What an optimal T2′ certificate looks like

Example 1: fulminic acid, in aug-cc-pVDZ

Fulminic acid (CHNO, SMILES C#[N+][O-]). Its nuclei are fixed at these points, in Å:
C 0 0 1.167
N 0 0 0.014
O 0 0 −1.164
H 0 0 2.209
We keep 16 electrons in 75 localized RHF/aug-cc-pVDZ orbitals, and freeze 6 core electrons. Filled in Hartree–Fock: 1 = σ(C–N), 2 = πx(C–N), 3 = πy(C–N), 4 = σ(C–H), 5 = σ(N–O), 6 = sp(O), 7 = px(O), 8 = py(O). Empty: 9 = σ*(C–N), 10 = πx*(C–N), 11 = πy*(C–N), 12 = σ*(C–H), 13 = σ*(N–O). Outer (empty, and beyond the valence shells): 14–31 = s, s′, px, py, pz, px′, py′, pz′, dxy, dyz, dz², dxz, dx²−y², dxy′, dyz′, dz²′, dxz′, dx²−y²′ on C; 32–49 = s, s′, px, py, pz, px′, py′, pz′, dxy, dyz, dz², dxz, dx²−y², dxy′, dyz′, dz²′, dxz′, dx²−y²′ on N; 50–67 = s, s′, px, py, pz, px′, py′, pz′, dxy, dyz, dz², dxz, dx²−y², dxy′, dyz′, dz²′, dxz′, dx²−y²′ on O; 68–75 = s, s′, px, py, pz, px′, py′, pz′ on H.

H is the Hamiltonian in these orbitals, defined by its integrals rounded to doubles, and E₀ is its lowest singlet energy, in this finite basis and not the continuum. Energies are in millihartree, measured from the Hartree–Fock energy, rounded to −167.65646 hartree. Hartree–Fock means the solution that our iterations reach, which need not be the lowest. Bounds are proved, rounding errors included, and other numbers are only computed. The bounds are rounded outwards, and the windows between them come from the printed numbers. A solve can stop short of its optimum, usually by under 0.1 millihartree, so two solves of the same program can differ slightly.

A lower bound L comes from a semidefinite program that writes H − L as a sum of squares, plus terms that vanish at this electron number and spin. The P, Q and G conditions supply the squares O†O in which O is a sum of terms a_p a_q (P), of terms a†_p a†_q (Q), or of terms a†_p a_q and a constant (G). The T2′ condition supplies (C + u)†(C + u) + (C + v)(C + v)†, whose three-body parts cancel. Here C is a sum of cubic terms a†_p a_q a_r, and u and v are sums of single annihilators. We use the doublet part of T2′, in which C has spin ½ and is a sum of terms E_pq a_r, where E_pq = a†_p↑ a_q↑ + a†_p↓ a_q↓. The dual program minimizes the energy over one- and two-electron density matrices that give the vanishing terms a zero mean and no allowed square a negative one. No real state need have these relaxed density matrices. A square's mean is a quadratic form in its coefficients, so each condition says that this form's matrix has no negative eigenvalue. To write it, we normal-order the terms with respect to Hartree–Fock, and count distinct products of spin-orbital operators as orthonormal.

An upper bound comes from a trial state, for which we try two or more choices of orbitals and starting point, suggested by a rough solve with T2′, and keep the most promising. Apart from the bound, we compute the state's second-order perturbation correction, from a random sample of its terms if there are too many to sum. After the rough solve, each solve starts near the trial state's density matrices or from an earlier solution, so a relaxed value that hardly affects the lower bound can stay too close to the trial state's.

A selected-CI trial state of about 500,000 determinants in natural orbitals gives E₀ ≤ −499.2, and second-order perturbation theory would lower its energy by 37.1. P, Q and G give E₀ ≥ −685.8, so the window between the bounds is 186.6 wide. Adding T2′ gives E₀ ≥ −538.9, a window of 39.7.

Where the energy is. The pair energy of two occupied orbitals is the mean of the terms of H that move an electron from each into the empty orbitals.
pair (a selection) | in the trial state | relaxed, with P, Q and G | relaxed, with T2′ too
1,1: σ(C–N), σ(C–N) | −12.8 | −24.0 | −14.6
1,3: σ(C–N), πy(C–N) | −22.5 | −33.6 | −25.9
2,2: πx(C–N), πx(C–N) | −23.3 | −32.1 | −25.3
2,3: πx(C–N), πy(C–N) | −37.4 | −47.2 | −40.9
4,4: σ(C–H), σ(C–H) | −24.0 | −34.9 | −27.4
5,5: σ(N–O), σ(N–O) | −18.4 | −30.7 | −20.4
5,8: σ(N–O), py(O) | −22.0 | −31.2 | −24.5
6,6: sp(O), sp(O) | −15.0 | −27.2 | −17.2
6,8: sp(O), py(O) | −21.4 | −29.6 | −24.5
7,7: px(O), px(O) | −20.3 | −27.9 | −22.0
7,8: px(O), py(O) | −35.7 | −44.1 | −39.4

Where the slack is. The certificate isn't unique, since a conserved quantity such as N̂ times an annihilator can be moved between C and u and v. We move all of those out of C, which makes its coefficients traceless. A block's weight is the sum of its squared coefficients, its rank counts its orthogonal squares that weigh over 1 millihartree, and its slack is the mean of its squares in the trial state. The slacks add up to the window, apart from rounding. A spin multiplet of squares counts once in the rank, and in full in the weight. With T2′, the ranks can depend on how many squares our solver starts with, and need not be what the optimum requires. With P, Q and G alone:
block | rank | weight | slack
singlet P | 2226 | 210000 | 29.87
triplet P | 1984 | 440000 | 18.89
singlet Q | 21 | 1800 | 7.56
triplet Q | 2 | 260 | 1.14
singlet G | 611 | 130000 | 99.19
triplet G | 400 | 73000 | 29.81
With T2′:
block | rank | weight | slack
singlet P | 1005 | 64000 | 0.91
triplet P | 867 | 100000 | 0.11
singlet Q | 1 | 69 | 0.04
triplet Q | 0 | under 1 | 0.00
singlet G | 139 | 8500 | 3.50
triplet G | 130 | 3900 | 0.00
T2′ | 97 | 190000 | 35.02

Dressed annihilators. The Hartree–Fock state is annihilated by a_s if s is empty and by a†_s if s is filled. So call a_s the leading term of s, in u if s is empty and in v if it is filled. Let Z be the Gram matrix of the T2′ squares' coefficients, shared equally between the two spins, and let W be its block on the leading terms. Column s of Z W⁻¹ defines a square τ_s with the coefficient 1 on the leading term of s and 0 on the other leading terms. Here W is nearly singular, so in forming the τ_s we don't count the leading term of 68. With no repulsion, W could be f − μ on the empty orbitals and μ − f on the filled ones, for the Fock matrix f and a Fermi level μ. The table compares them, for the valence orbitals and one outer orbital of each type. It then gives, in thousandths, the trial state's mean of the leading term's square alone (n_s or 1 − n_s, for one spin), its mean of τ_s, and the mean of τ_s at the relaxed density matrices of P, Q and G, where a negative value is a violation. We start the solver with each W_ss near |f_ss − μ|. We stop it once the bound has settled, so a W_ss that hardly affects the bound can still be well off its optimal value.
orbital (a selection) | f_ss | W_ss | leading term alone | τ_s | τ_s, relaxed
1 σ(C–N) | −1251 | 831 | 11.4 | 1.16 | −11.3
2 πx(C–N) | −579 | 281 | 33.6 | 2.22 | −10.2
3 πy(C–N) | −579 | 281 | 33.6 | 2.22 | −10.2
4 σ(C–H) | −822 | 482 | 15.0 | 1.53 | −11.0
5 σ(N–O) | −1323 | 910 | 14.6 | 1.16 | −12.5
6 sp(O) | −946 | 554 | 11.3 | 1.32 | −9.5
7 px(O) | −520 | 205 | 28.7 | 2.67 | −2.0
8 py(O) | −520 | 205 | 28.7 | 2.67 | −2.0
9 σ*(C–N) | 1110 | 867 | 8.9 | 0.95 | −4.5
10 πx*(C–N) | 256 | 129 | 42.4 | 2.85 | −17.4
11 πy*(C–N) | 256 | 129 | 42.4 | 2.85 | −17.4
12 σ*(C–H) | 641 | 466 | 7.7 | 0.91 | −1.1
13 σ*(N–O) | 777 | 515 | 14.9 | 1.25 | −6.6
14 outer s(C) | 1203 | 1062 | 0.8 | 0.27 | −0.1
16 outer px(C) | 736 | 617 | 1.5 | 0.34 | 0.0
22 outer dxy(C) | 1159 | 1011 | 1.8 | 0.31 | −1.1
32 outer s(N) | 1975 | 1794 | 0.8 | 0.22 | −0.1
34 outer px(N) | 1189 | 1001 | 1.9 | 0.28 | −0.2
40 outer dxy(N) | 1557 | 1362 | 1.9 | 0.28 | −1.3
50 outer s(O) | 2140 | 1922 | 2.7 | 0.31 | −0.1
52 outer px(O) | 819 | 669 | 4.0 | 0.42 | −0.2
58 outer dxy(O) | 2105 | 1862 | 2.2 | 0.28 | −1.3
68 outer s(H) | 398 | 309 | 0.4 | – | –
70 outer px(H) | 1083 | 900 | 0.7 | 0.16 | −0.2

Off the diagonal:
orbitals (a selection) | f_st | W_st
5,6 (occupied) | −316 | 265
3,8 (occupied) | −139 | 109
1,5 (occupied) | −134 | 113
1,4 (occupied) | −60 | 46
62,67 (empty) | −1233 | −1134
50,51 (empty) | −1217 | −1104
60,65 (empty) | −1173 | −1070
32,42 (empty) | 1124 | 1080

Double excitations. If the state has the amplitude t on the excitation i↑ j↓ → a↑ b↓, then to first order τ_a needs the term −t E_bj a_i and τ_i the term t E_jb a_a, in order to vanish on it. First-order perturbation theory with the diagonal of f gives t = −(ai|bj)/Δ, where Δ = f_aa + f_bb − f_ii − f_jj. The trial state's counterpart is ⟨a†_a↑ a†_b↓ a_j↓ a_i↑⟩.
i,j → a,b (a selection) | (ai|bj) | Δ | first-order t | trial state | coefficient in τ_a | in τ_i
1,1 → 9,9: σ(C–N), σ(C–N) → σ*(C–N), σ*(C–N) | 155 | 4722 | −0.033 | −0.033 | 0.036 | −0.034
2,3 → 10,11: πx(C–N), πy(C–N) → πx*(C–N), πy*(C–N) | 114 | 1670 | −0.068 | −0.063 | 0.079 | −0.076
2,7 → 10,10: πx(C–N), px(O) → πx*(C–N), πx*(C–N) | −13 | 1611 | 0.008 | 0.031 | −0.039 | 0.027
3,1 → 11,9: πy(C–N), σ(C–N) → πy*(C–N), σ*(C–N) | 115 | 3196 | −0.036 | −0.033 | 0.040 | −0.038
3,2 → 10,11: πy(C–N), πx(C–N) → πx*(C–N), πy*(C–N) | 14 | 1670 | −0.008 | −0.021 | 0.020 | −0.021
3,3 → 11,11: πy(C–N), πy(C–N) → πy*(C–N), πy*(C–N) | 143 | 1670 | −0.086 | −0.099 | 0.112 | −0.110
4,4 → 11,11: σ(C–H), σ(C–H) → πy*(C–N), πy*(C–N) | 35 | 2156 | −0.016 | −0.016 | 0.023 | −0.025
4,4 → 12,12: σ(C–H), σ(C–H) → σ*(C–H), σ*(C–H) | 152 | 2926 | −0.052 | −0.063 | 0.068 | −0.054
5,5 → 13,13: σ(N–O), σ(N–O) → σ*(N–O), σ*(N–O) | 198 | 4200 | −0.047 | −0.051 | 0.051 | −0.054
6,6 → 13,13: sp(O), sp(O) → σ*(N–O), σ*(N–O) | 58 | 3446 | −0.017 | −0.020 | 0.022 | −0.027
7,3 → 10,11: px(O), πy(C–N) → πx*(C–N), πy*(C–N) | −13 | 1611 | 0.008 | 0.021 | −0.027 | 0.024
7,7 → 10,10: px(O), px(O) → πx*(C–N), πx*(C–N) | 78 | 1552 | −0.050 | −0.058 | 0.070 | −0.075
7,7 → 52,52: px(O), px(O) → outer px(O), outer px(O) | 78 | 2678 | −0.029 | −0.023 | 0.029 | −0.016
7,8 → 10,11: px(O), py(O) → πx*(C–N), πy*(C–N) | 65 | 1552 | −0.042 | −0.042 | 0.056 | −0.059
8,5 → 11,13: py(O), σ(N–O) → πy*(C–N), σ*(N–O) | −85 | 2876 | 0.030 | 0.030 | −0.035 | 0.037
8,8 → 11,53: py(O), py(O) → πy*(C–N), outer py(O) | −48 | 2115 | 0.023 | 0.022 | −0.021 | 0.022

Other terms. These are the largest coefficients of E_pq a_r in some of the τ_s. Before each we give the integral (sr|pq), to which its product with a†_s contributes.

τ_4, led by σ(C–H):
p,q,r | (sr|pq) | coefficient
12,12,4: σ*(C–H), σ*(C–H), σ(C–H) | 665 | −0.18
72,72,4: outer pz(H), outer pz(H), σ(C–H) | 522 | −0.12
4,4,4: σ(C–H), σ(C–H), σ(C–H) | 713 | −0.11
71,71,4: outer py(H), outer py(H), σ(C–H) | 498 | −0.11
70,70,4: outer px(H), outer px(H), σ(C–H) | 498 | −0.11
71,71,12: outer py(H), outer py(H), σ*(C–H) | −86 | 0.10
70,70,12: outer px(H), outer px(H), σ*(C–H) | −86 | 0.10
68,12,12: outer s(H), σ*(C–H), σ*(C–H) | −19 | 0.09

τ_5, led by σ(N–O):
p,q,r | (sr|pq) | coefficient
5,5,5: σ(N–O), σ(N–O), σ(N–O) | 924 | −0.07
13,13,5: σ*(N–O), σ*(N–O), σ(N–O) | 827 | −0.07
13,60,5: σ*(N–O), outer dz²(O), σ(N–O) | −133 | 0.06
5,13,13: σ(N–O), σ*(N–O), σ*(N–O) | 198 | −0.05
6,6,13: sp(O), sp(O), σ*(N–O) | −152 | 0.05
58,58,13: outer dxy(O), outer dxy(O), σ*(N–O) | −119 | 0.05
62,62,13: outer dx²−y²(O), outer dx²−y²(O), σ*(N–O) | −119 | 0.05
60,60,13: outer dz²(O), outer dz²(O), σ*(N–O) | −105 | 0.05

τ_8, led by py(O):
p,q,r | (sr|pq) | coefficient
62,62,8: outer dx²−y²(O), outer dx²−y²(O), py(O) | 639 | −0.15
58,58,8: outer dxy(O), outer dxy(O), py(O) | 639 | −0.15
6,6,11: sp(O), sp(O), πy*(C–N) | 163 | −0.15
58,58,11: outer dxy(O), outer dxy(O), πy*(C–N) | 129 | −0.15
62,62,11: outer dx²−y²(O), outer dx²−y²(O), πy*(C–N) | 129 | −0.15
59,59,8: outer dyz(O), outer dyz(O), py(O) | 624 | −0.14
6,6,8: sp(O), sp(O), py(O) | 677 | −0.14
59,59,11: outer dyz(O), outer dyz(O), πy*(C–N) | 120 | −0.13

τ_13, led by σ*(N–O):
p,q,r | (sr|pq) | coefficient
6,6,6: sp(O), sp(O), sp(O) | 63 | 0.08
5,5,13: σ(N–O), σ(N–O), σ*(N–O) | 827 | 0.07
13,13,13: σ*(N–O), σ*(N–O), σ*(N–O) | 816 | 0.06
13,5,65: σ*(N–O), σ(N–O), outer dz²′(O) | 10 | −0.06
13,5,5: σ*(N–O), σ(N–O), σ(N–O) | 198 | 0.05
6,6,5: sp(O), sp(O), σ(N–O) | −152 | −0.05
1,1,1: σ(C–N), σ(C–N), σ(C–N) | −71 | −0.05
13,60,6: σ*(N–O), outer dz²(O), sp(O) | 53 | 0.05

How the squares rebuild H. The term a†_s↑ a†_p↓ a_q↓ a_r↑ has the coefficient (sr|pq) in H. The T2′ squares supply it through products of a cubic term with a single operator from u or v, which can carry any of the four indices, and through products of two cubic terms. Up to rounding, the parts in each row add up to the integral.
integral (a selection) | value | single s | single r | single p | single q | two cubic terms | P | Q and G
(1,2|1,2) | 90 | 29 | 8 | 29 | 8 | 9 | 1 | 6
(1,2|9,10) | 59 | 16 | 14 | 10 | 8 | 7 | 0 | 3
(1,9|1,9) | 155 | 29 | 34 | 29 | 34 | 13 | 4 | 14
(2,10|34,10) | −64 | −15 | −1 | −20 | 6 | −27 | 1 | −9
(2,10|43,48) | 68 | 17 | 7 | 0 | 15 | 23 | 1 | 5
(5,13|5,13) | 198 | 47 | 30 | 47 | 30 | 20 | 3 | 20
(6,7|6,7) | 106 | 37 | 6 | 37 | 6 | 2 | 1 | 16
(6,7|50,52) | 48 | 22 | 7 | 5 | 7 | 5 | 0 | 2
(6,7|62,7) | 82 | 4 | 5 | 46 | 4 | 7 | 0 | 16
(70,73|70,73) | 110 | 0 | 3 | 0 | 3 | 16 | 84 | 3
(72,75|72,75) | 102 | 8 | 5 | 8 | 5 | 9 | 68 | 0

Example 2: formaldonitrone with its C–N bond stretched to 1.70 Å, in 6-31G*

The definitions and methods carry over from above, with every symbol now referring to this example.

Formaldonitrone (CH₃NO, SMILES C=[NH+][O-]), with its C–N bond stretched from 1.29 to 1.70 Å. Its nuclei are fixed at these points, in Å:
C 0.299 −1.362 0
N −0.4 0.187 0
O 0.175 1.291 0
H4 1.37 −1.456 0
H5 −0.328 −2.233 0
H6 −1.438 0.222 0
We keep 18 electrons in 45 delocalized RHF/6-31G* orbitals, and freeze 6 core electrons. They are named by their main parts. Filled in Hartree–Fock: 1 = σ(N–O) + σ(N–H6) + s(O), 2 = σ(C–N) + σ(C–H4) + σ(C–H5) + σ(N–H6) − s(O), 3 = σ(C–H4) + σ(C–H5) − σ(N–H6), 4 = σ(C–N) − σ(C–H5) + σ(N–O) − σ(N–H6) − s(O) + p(O), 5 = σ(C–N) − σ(C–H4) − σ(N–O) + s(O) + p(O), 6 = σ(C–H4) − σ(C–H5), 7 = πz(C–N) + πz(N–O), 8 = σ(C–N) − p(O), 9 = πz(C–N) − πz(N–O). Empty: 10 = πz*(C–N–O), 11 = σ*(C–N), 12 = σ*(C–H5) + σ*(N–H6), 13 = σ*(C–N) − σ*(C–H4) − σ*(C–H5), 14 = σ*(C–H4) − σ*(C–H5) + σ*(N–O), 15 = σ*(C–H4) − σ*(C–H5) − σ*(N–O). Outer (empty, and beyond the valence shells): 16–24 = s, px, py, pz, dxy, dyz, dz², dxz, dx²−y² on C; 25–33 = s, px, py, pz, dxy, dyz, dz², dxz, dx²−y² on N; 34–42 = s, px, py, pz, dxy, dyz, dz², dxz, dx²−y² on O; 43 = s on H4; 44 = s on H5; 45 = s on H6.

Energies are in millihartree, measured from the Hartree–Fock energy, rounded to −168.68453 hartree.

A selected-CI trial state of about 1 million determinants in localized orbitals gives E₀ ≤ −540.0, and second-order perturbation theory would lower its energy by 23.0. P, Q and G give E₀ ≥ −742.0, so the window between the bounds is 202.0 wide. Adding T2′ gives E₀ ≥ −574.8, a window of 34.8.

Where the energy is.
pair (a selection) | in the trial state | relaxed, with P, Q and G | relaxed, with T2′ too
1,7 | −13.6 | −20.3 | −14.3
3,6 | −14.1 | −19.7 | −15.5
4,5 | −14.9 | −19.4 | −16.8
4,7 | −18.1 | −23.9 | −19.7
5,7 | −21.4 | −27.7 | −23.0
5,8 | −16.5 | −22.3 | −18.6
7,7 | −16.4 | −22.9 | −16.7
9,9 | −44.2 | −48.4 | −44.7

Where the slack is. With P, Q and G alone:
block | rank | weight | slack
singlet P | 653 | 55000 | 30.53
triplet P | 526 | 110000 | 20.15
singlet Q | 27 | 2300 | 10.24
triplet Q | 4 | 220 | 1.07
singlet G | 319 | 80000 | 106.96
triplet G | 189 | 37000 | 32.92
With T2′:
block | rank | weight | slack
singlet P | 205 | 14000 | 0.53
triplet P | 118 | 7200 | 0.03
singlet Q | 3 | 260 | 0.13
triplet Q | 0 | under 1 | 0.00
singlet G | 33 | 6700 | 4.40
triplet G | 3 | 16 | 0.00
T2′ | 51 | 110000 | 29.59

Dressed annihilators.
orbital (a selection) | f_ss | W_ss | leading term alone | τ_s | τ_s, relaxed
1 | −1477 | 1000 | 9.3 | 0.64 | −9.9
2 | −1054 | 642 | 14.3 | 1.02 | −12.9
3 | −892 | 535 | 14.2 | 1.10 | −12.3
4 | −726 | 367 | 18.4 | 1.59 | −13.9
5 | −657 | 304 | 22.8 | 1.85 | −15.6
6 | −602 | 299 | 15.6 | 1.43 | −8.3
7 | −599 | 247 | 28.5 | 2.57 | −23.3
8 | −449 | 102 | 28.6 | 4.55 | −4.1
9 | −295 | 48 | 133.0 | 9.18 | −1.5
10 | 93 | 35 | 140.1 | 9.68 | −41.0
11 | 273 | 143 | 33.2 | 4.27 | −12.1
12 | 488 | 357 | 13.8 | 1.29 | −4.9
13 | 592 | 430 | 10.6 | 0.71 | −2.9
14 | 641 | 445 | 14.1 | 1.02 | −5.5
15 | 757 | 548 | 11.8 | 0.79 | −3.9
16 | 1092 | 930 | 1.1 | 0.21 | −0.5
17 | 950 | 819 | 1.3 | 0.27 | −0.4
20 | 2308 | 2057 | 1.3 | 0.17 | −0.8
25 | 1445 | 1264 | 1.2 | 0.23 | −0.6
26 | 1375 | 1211 | 1.3 | 0.25 | −0.5
29 | 2386 | 2141 | 1.6 | 0.21 | −1.3
34 | 1940 | 1709 | 3.3 | 0.23 | −0.6
35 | 1306 | 1101 | 5.6 | 0.35 | −0.8
38 | 2510 | 2252 | 1.8 | 0.17 | −1.1
43 | 908 | 761 | 1.1 | 0.20 | 0.1

Off the diagonal:
orbitals (a selection) | f_st | W_st
25,31 (empty) | −382 | −350
27,29 (empty) | 368 | 345
30,39 (empty) | 364 | 335
33,45 (empty) | 351 | 317

Double excitations.
i,j → a,b (a selection) | (ai|bj) | Δ | first-order t | trial state | coefficient in τ_a | in τ_i
2,2 → 11,11 | 58 | 2654 | −0.022 | −0.025 | 0.020 | −0.026
2,9 → 11,10 | 43 | 1715 | −0.025 | −0.026 | 0.023 | −0.026
3,3 → 13,13 | 57 | 2968 | −0.019 | −0.023 | 0.021 | −0.021
5,5 → 11,11 | 45 | 1860 | −0.024 | −0.026 | 0.032 | −0.031
5,5 → 14,14 | 62 | 2596 | −0.024 | −0.024 | 0.030 | −0.028
6,6 → 13,13 | 63 | 2388 | −0.026 | −0.033 | 0.032 | −0.031
6,6 → 14,15 | 47 | 2602 | −0.018 | −0.022 | 0.022 | −0.016
6,6 → 15,15 | 70 | 2718 | −0.026 | −0.031 | 0.031 | −0.023
7,5 → 10,14 | 65 | 1990 | −0.033 | −0.026 | 0.035 | −0.034
7,7 → 10,10 | 125 | 1384 | −0.090 | −0.059 | 0.050 | −0.130
8,5 → 11,11 | 34 | 1652 | −0.021 | −0.024 | 0.032 | −0.034
8,8 → 11,11 | 42 | 1444 | −0.029 | −0.035 | 0.050 | −0.053
8,9 → 11,10 | 59 | 1110 | −0.053 | −0.052 | 0.088 | −0.097
9,5 → 10,11 | 53 | 1318 | −0.040 | −0.031 | 0.047 | −0.041
9,9 → 10,10 | 139 | 776 | −0.179 | −0.275 | 0.249 | −0.310
9,9 → 11,11 | 24 | 1136 | −0.021 | −0.021 | 0.065 | −0.025

Other terms.

τ_5:
p,q,r | (sr|pq) | coefficient
35,35,8 | −106 | 0.08
43,43,11 | 36 | −0.06
19,19,11 | 41 | −0.06
24,24,11 | 60 | −0.06
13,13,11 | 43 | −0.06
23,23,11 | 55 | −0.06
21,21,11 | 56 | −0.06
44,44,11 | 34 | −0.06

τ_6:
p,q,r | (sr|pq) | coefficient
43,43,13 | 92 | −0.14
43,43,6 | 367 | −0.13
44,44,6 | 360 | −0.13
43,13,43 | 44 | −0.11
44,44,14 | −54 | 0.10
43,43,3 | 99 | −0.10
13,13,6 | 469 | −0.09
44,44,3 | −88 | 0.09

τ_8:
p,q,r | (sr|pq) | coefficient
35,35,8 | 511 | −0.23
42,42,8 | 565 | −0.17
38,38,8 | 564 | −0.17
36,36,8 | 458 | −0.15
34,34,8 | 504 | −0.15
19,19,11 | 60 | −0.15
41,41,8 | 548 | −0.14
23,23,11 | 81 | −0.14

τ_10:
p,q,r | (sr|pq) | coefficient
23,23,9 | 161 | 0.56
22,22,9 | 167 | 0.56
21,21,9 | 157 | 0.52
19,19,9 | 126 | 0.51
16,16,9 | 96 | 0.44
40,40,9 | −162 | −0.42
41,41,9 | −156 | −0.41
6,6,9 | 107 | 0.41

How the squares rebuild H.
integral (a selection) | value | single s | single r | single p | single q | two cubic terms | P | Q and G
(1,2|7,10) | −86 | −26 | −4 | −20 | −3 | −21 | 0 | −13
(3,6|3,6) | 105 | 26 | 15 | 26 | 15 | 10 | 1 | 13
(4,8|4,8) | 88 | 18 | 4 | 18 | 4 | 21 | 1 | 22
(7,10|7,10) | 125 | 35 | 4 | 35 | 4 | 27 | 1 | 21
(9,10|9,10) | 139 | 20 | 7 | 20 | 7 | 70 | 1 | 14
(9,10|14,15) | 127 | 17 | 9 | 5 | 14 | 67 | 0 | 14
(14,15|14,15) | 180 | 12 | 14 | 12 | 14 | 86 | 24 | 17
(25,28|25,28) | 91 | 8 | 0 | 8 | 0 | 14 | 54 | 6